Which excitation classes a density-matrix bound needs: cyanophosphaethyne (PCCN), (8e, 8o)

The model geometry is linear, with these bond lengths in Å: C1–P 1.55; C1–C2 1.37; C2–N 1.17. H is the Coulomb Hamiltonian of 8 electrons in the 8 natural orbitals of a ¹A₁ CASSCF/cc-pVDZ solution, with 13 inner orbitals (9 a₁, 2 b₁, 2 b₂) kept full. This finite model is defined by its integrals in double precision, and its lower bounds say nothing about the continuum.

Orbitals (C2v labels; main atomic weights):
1 (a₁): σ(C1–C2); C2 2p 33%, C1 2p 30%, C1 2s 18%
2 (a₁): σ(C1–P); P 3p 45%, C1 2s 30%
3 (b₁), 4 (b₂): π(C1–P); C1 2p 51%, P 3p 46%
5 (b₁), 6 (b₂): π*(C1–P); P 3p 51%, C1 2p 44%
7 (a₁): σ*(C1–P); C1 2s 39%, P 3p 39%
8 (a₁): σ*(C1–C2); C1 2p 36%, C2 2s 33%

The determinant Φ with occupations |22220000⟩ lies at −470.8599 hartree. E is H's lowest singlet eigenvalue, in millihartree (mEh) from there, and −E will be called the correlation energy. If operators are sorted by whether each index is filled or empty in Φ, which classes tighten the lower bound?

Energy bounds are rounded outwards (lower ones down, upper ones up). The gaps and percentages that follow come from the printed numbers.

⟨H⟩ is linear in the one- and two-electron density matrices (the moments), so its minimum under conditions that every state obeys is a lower bound, here certified in interval arithmetic. The minimizing moments are called the optimum. With annihilators a, occupations n = a†a and their total N, ⟨B†B⟩ ≥ 0 for any linear combination B of monomials aa (D), a†a† (Q) or a†a (G). For aaa (T1) or a†aa (T2), the three-electron terms cancel in ⟨B†B + BB†⟩ ≥ 0. The moments are spin-invariant, and obey the sum rules ⟨X(N − 8)⟩ = ⟨XS_z⟩ = 0 for X = 1 or a†a.

Full CI (492 ¹A₁ functions) gives a state Ψ with the leading weights |22220000⟩ 0.912, |22111100⟩ 0.020, |22022000⟩ 0.018, |22200200⟩ 0.018, |21121010⟩ 0.0070, |21210110⟩ 0.0070 and occupations 1.986, 1.976, 1.927, 1.927, 0.073, 0.073, 0.025, 0.012. Ψ proves E ≤ −120.143 and is numerically exact, so a lower bound's gap to that is its own slack. DQG gives E ≥ −133.86 in 0.2 s, a gap of 13.717 mEh, or 11% of the correlation energy.

Write o for an annihilator on the filled orbitals 1, 2, 3 and 4, and v for one on the empty 5, 6, 7 and 8. The column Φ has ⟨B†B⟩, or ⟨B†B + BB†⟩, in Φ for a monomial B on distinct spin orbitals. Moments are uncertified. Barring one class of monomials from the B of DQG gives:
class | monomials | Φ | E ≥ without it | factor on the gap
oo (D) | C(8,2) = 28 | 1 | −137.59 | ×1.27
ov (D) | 8×8 = 64 | 0 | −134.56 | ×1.05
vv (D) | C(8,2) = 28 | 0 | −137.84 | ×1.29
o†o† (Q) | C(8,2) = 28 | 0 | −138.78 | ×1.36
o†v† (Q) | 8×8 = 64 | 0 | −134.41 | ×1.04
v†v† (Q) | C(8,2) = 28 | 1 | −138.61 | ×1.35
o†o (G) | 8×8 = 64 | 0 | −154.5 | ×2.50
o†v (G) | 8×8 = 64 | 0 | −731 | ×44.5
v†o (G) | 8×8 = 64 | 1 | −728 | ×44.3
v†v (G) | 8×8 = 64 | 0 | −160.1 | ×2.91

Without vv, the optimum violates D, for example on orbitals 3 [π(C1–P)] and 5 [π*(C1–P)]. Take B₁ = a₃↓a₃↑ and B₂ = a₅↓a₅↑.
rounded mean of | Ψ | optimum
B₁†B₁ = n₃↑n₃↓ | 0.948 | 0.946
B₂†B₂ = n₅↑n₅↓ | 0.021 | 0.020
B₁†B₂ = a†₃↑a†₃↓a₅↓a₅↑ | −0.137 | −0.153
In the last column the cross term's size exceeds the Cauchy–Schwarz limit √(0.946×0.020) = 0.138. For B = B₁ + 5B₂, ⟨B†B⟩ = 0.946 + 25×0.020 − 10×0.153 = −0.084, against 0.103 in Ψ.

Without o†o†, the optimum violates Q, for example on orbitals 3 [π(C1–P)] and 5 [π*(C1–P)]. Take B₁ = a†₅↑a†₅↓ and B₂ = a†₃↑a†₃↓.
rounded mean of | Ψ | optimum
B₁†B₁ = (1−n₅↑)(1−n₅↓) = 1 − n₅↑ − n₅↓ + n₅↑n₅↓ | 0.948 | 0.947
B₂†B₂ = (1−n₃↑)(1−n₃↓) = 1 − n₃↑ − n₃↓ + n₃↑n₃↓ | 0.021 | 0.019
B₁†B₂ = a₅↓a₅↑a†₃↑a†₃↓ = a†₃↑a†₃↓a₅↓a₅↑ | −0.137 | −0.155
In the last column the cross term's size exceeds the Cauchy–Schwarz limit √(0.947×0.019) = 0.134. For B = B₁ + 5B₂, ⟨B†B⟩ = 0.947 + 25×0.019 − 10×0.155 = −0.128, against 0.103 in Ψ.

Without o†v, the optimum violates G, for example on orbitals 3, 4 [π(C1–P)] and 5, 6 [π*(C1–P)]. Take B₁ = a†₆↑a₄↑, B₂ = a†₆↓a₄↓ and B₃ = a†₃↑a₅↑.
rounded mean of | Ψ | optimum
B₁†B₁ = n₄↑(1−n₆↑) = n₄↑ − n₄↑n₆↑ | 0.960 | 0.858
B₂†B₂ = n₄↓(1−n₆↓) = n₄↓ − n₄↓n₆↓ | 0.960 | 0.858
B₃†B₃ = (1−n₃↑)n₅↑ = n₅↑ − n₃↑n₅↑ | 0.034 | 0.141
B₁†B₂ = a†₄↑a₆↑a†₆↓a₄↓ = −a†₄↑a†₆↓a₆↑a₄↓ | 0.011 | 0.000
B₁†B₃ = a†₄↑a₆↑a†₃↑a₅↑ = a†₃↑a†₄↑a₆↑a₅↑ | 0.047 | 0.347
B₂†B₃ = a†₄↓a₆↓a†₃↑a₅↑ = a†₃↑a†₄↓a₆↓a₅↑ | 0.085 | 0.347
For B = B₁ + B₂ − 2B₃, the last column gives ⟨B†B⟩ = 0.858 + 0.858 + 4×0.141 + 2×0.000 − 4×0.347 − 4×0.347 = −0.496, against 1.550 in Ψ.

Now add one three-index class to DQG. An eigenvalue is the least value of a condition's mean square over B with coefficients of norm 1, here at the DQG optimum (– if above −10⁻⁵).
class | monomials | Φ | eigenvalue | E ≥ | gap closed
ooo (T1) | C(8,3) = 56 | 1 | – | −133.86 | 0%
oov (T1) | C(8,2)×8 = 224 | 0 | −0.0046 | −130.28 | 26%
ovv (T1) | 8×C(8,2) = 224 | 0 | −0.0037 | −130.58 | 24%
vvv (T1) | C(8,3) = 56 | 1 | – | −133.86 | 0%
o†oo (T2) | 8×C(8,2) = 224 | 0 | −0.0017 | −133.73 | 0.9%
o†ov (T2) | 8×8×8 = 512 | 0 | −0.0052 | −130.13 | 27%
o†vv (T2) | 8×C(8,2) = 224 | 1 | – | −133.86 | 0%
v†oo (T2) | 8×C(8,2) = 224 | 1 | – | −133.86 | 0%
v†ov (T2) | 8×8×8 = 512 | 0 | −0.0050 | −130.73 | 23%
v†vv (T2) | 8×C(8,2) = 224 | 0 | −0.00098 | −133.81 | 0.4%

Within o†ov, the DQG optimum violates T2, for example on orbitals 1 [σ(C1–C2)], 3 [π(C1–P)], 5 [π*(C1–P)] and 8 [σ*(C1–C2)]. Take B₁ = a†₁↓a₈↑a₃↑ and B₂ = a†₁↓a₅↑a₁↑ (braces are anticommutators).
rounded mean of | Ψ | DQG
{B₁†, B₁} = (1−n₁↓)n₃↑n₈↑ + n₁↓(1−n₃↑)(1−n₈↑) = n₁↓ − n₁↓n₃↑ − n₁↓n₈↑ + n₃↑n₈↑ | 0.0389 | 0.0424
{B₂†, B₂} = n₁↑(1−n₁↓)n₅↑ + (1−n₁↑)n₁↓(1−n₅↑) | 0.0023 | 0.0006
{B₁†, B₂} = [(1−n₁↓) + n₁↓]a†₃↑a†₈↑a₅↑a₁↑ = a†₃↑a†₈↑a₅↑a₁↑ | −0.0071 | −0.0088
In the last column the cross term's size exceeds the Cauchy–Schwarz limit √(0.0424×0.0006) = 0.0050. For B = B₁ + 4B₂, ⟨B†B + BB†⟩ = 0.0424 + 16×0.0006 − 8×0.0088 = −0.0184, against 0.0189 in Ψ. Alone, this 2×2 block gives E ≥ −133.83, closing 0.2% of the gap.

Two classes in the same B also bring their cross terms. The best six of the 21 pairs within T1 or T2:
pair | their separate shares | E ≥ | gap closed
o†ov with v†vv | 27% and 0.4% | −126.88 | 51%
o†oo with v†ov | 0.9% and 23% | −127.03 | 50%
oov with ovv | 26% and 24% | −127.62 | 45%
ovv with ooo | 24% and 0% | −128.22 | 41%
o†ov with v†ov | 27% and 23% | −128.28 | 41%
o†ov with v†oo | 27% and 0% | −128.29 | 41%

Across o†ov and v†vv, the DQG optimum violates T2, for example on orbitals 3 [π(C1–P)], 5, 6 [π*(C1–P)] and 7 [σ*(C1–P)]. Take B₁ = a†₆↓a₆↑a₅↑, B₂ = a†₃↓a₅↑a₃↑ and B₃ = a†₇↓a₇↑a₅↑.
rounded mean of | Ψ | DQG
{B₁†, B₁} = n₅↑n₆↑(1−n₆↓) + (1−n₅↑)(1−n₆↑)n₆↓ = n₆↓ + n₅↑n₆↑ − n₅↑n₆↓ − n₆↑n₆↓ | 0.0090 | 0.0060
{B₂†, B₂} = n₃↑(1−n₃↓)n₅↑ + (1−n₃↑)n₃↓(1−n₅↑) | 0.0046 | 0.0059
{B₃†, B₃} = n₅↑n₇↑(1−n₇↓) + (1−n₅↑)(1−n₇↑)n₇↓ | 0.0065 | 0.0050
{B₁†, B₂} = −[n₅↑ + (1−n₅↑)]a†₃↓a†₆↑a₆↓a₃↑ = −a†₃↓a†₆↑a₆↓a₃↑ | −0.0034 | −0.0059
{B₁†, B₃} = [n₅↑ + (1−n₅↑)]a†₆↑a†₇↓a₇↑a₆↓ = a†₆↑a†₇↓a₇↑a₆↓ | −0.0025 | −0.0032
{B₂†, B₃} = −[n₅↑ + (1−n₅↑)]a†₃↑a†₇↓a₇↑a₃↓ = −a†₃↑a†₇↓a₇↑a₃↓ | −0.0011 | −0.0023
For B = B₁ + B₂ + B₃, the last column gives ⟨B†B + BB†⟩ = 0.0060 + 0.0059 + 0.0050 − 2×0.0059 − 2×0.0032 − 2×0.0023 = −0.0059, against 0.0061 in Ψ. Alone, this 3×3 block gives E ≥ −133.82, closing 0.3% of the gap.

Across o†oo and v†ov, the DQG optimum violates T2, for example on orbitals 1 [σ(C1–C2)], 3 [π(C1–P)], 5 [π*(C1–P)] and 8 [σ*(C1–C2)]. Take B₁ = a†₈↓a₅↓a₁↑ and B₂ = a†₁↓a₃↓a₁↑.
rounded mean of | Ψ | DQG
{B₁†, B₁} = n₁↑n₅↓(1−n₈↓) + (1−n₁↑)(1−n₅↓)n₈↓ = n₈↓ + n₁↑n₅↓ − n₁↑n₈↓ − n₅↓n₈↓ | 0.0394 | 0.0413
{B₂†, B₂} = n₁↑(1−n₁↓)n₃↓ + (1−n₁↑)n₁↓(1−n₃↓) | 0.0029 | 0.0006
{B₁†, B₂} = [n₁↑ + (1−n₁↑)]a†₁↓a†₅↓a₈↓a₃↓ = a†₁↓a†₅↓a₈↓a₃↓ | −0.0071 | −0.0088
In the last column the cross term's size exceeds the Cauchy–Schwarz limit √(0.0413×0.0006) = 0.0050. For B = B₁ + 4B₂, ⟨B†B + BB†⟩ = 0.0413 + 16×0.0006 − 8×0.0088 = −0.0195, against 0.0290 in Ψ. Alone, this 2×2 block gives E ≥ −133.83, closing 0.2% of the gap.

From the best pair, classes are added according to the eigenvalue that they expose at the last optimum.
added | eigenvalue | spin-adapted operators | E ≥ | gap over −E | DQG gap closed | seconds
o†ov, v†vv | −0.0067 | 280 | −126.88 | 5.6% | 51% | 0.5
v†oo | −0.0038 | 368 | −123.80 | 3.0% | 73% | 0.6
v†ov | −0.0014 | 560 | −122.62 | 2.1% | 82% | 1.3
o†oo | −0.0010 | 648 | −121.624 | 1.2% | 89% | 2.0
o†vv | −0.00019 | 736 | −121.020 | 0.73% | 94% | 2.3
ooo, oov, ovv, vvv | not calculated | 960 | −121.019 | 0.73% | 94% | 2.4

With 29% of the operators, o†ov and v†vv bring 54% of what all of T1 and T2 bring.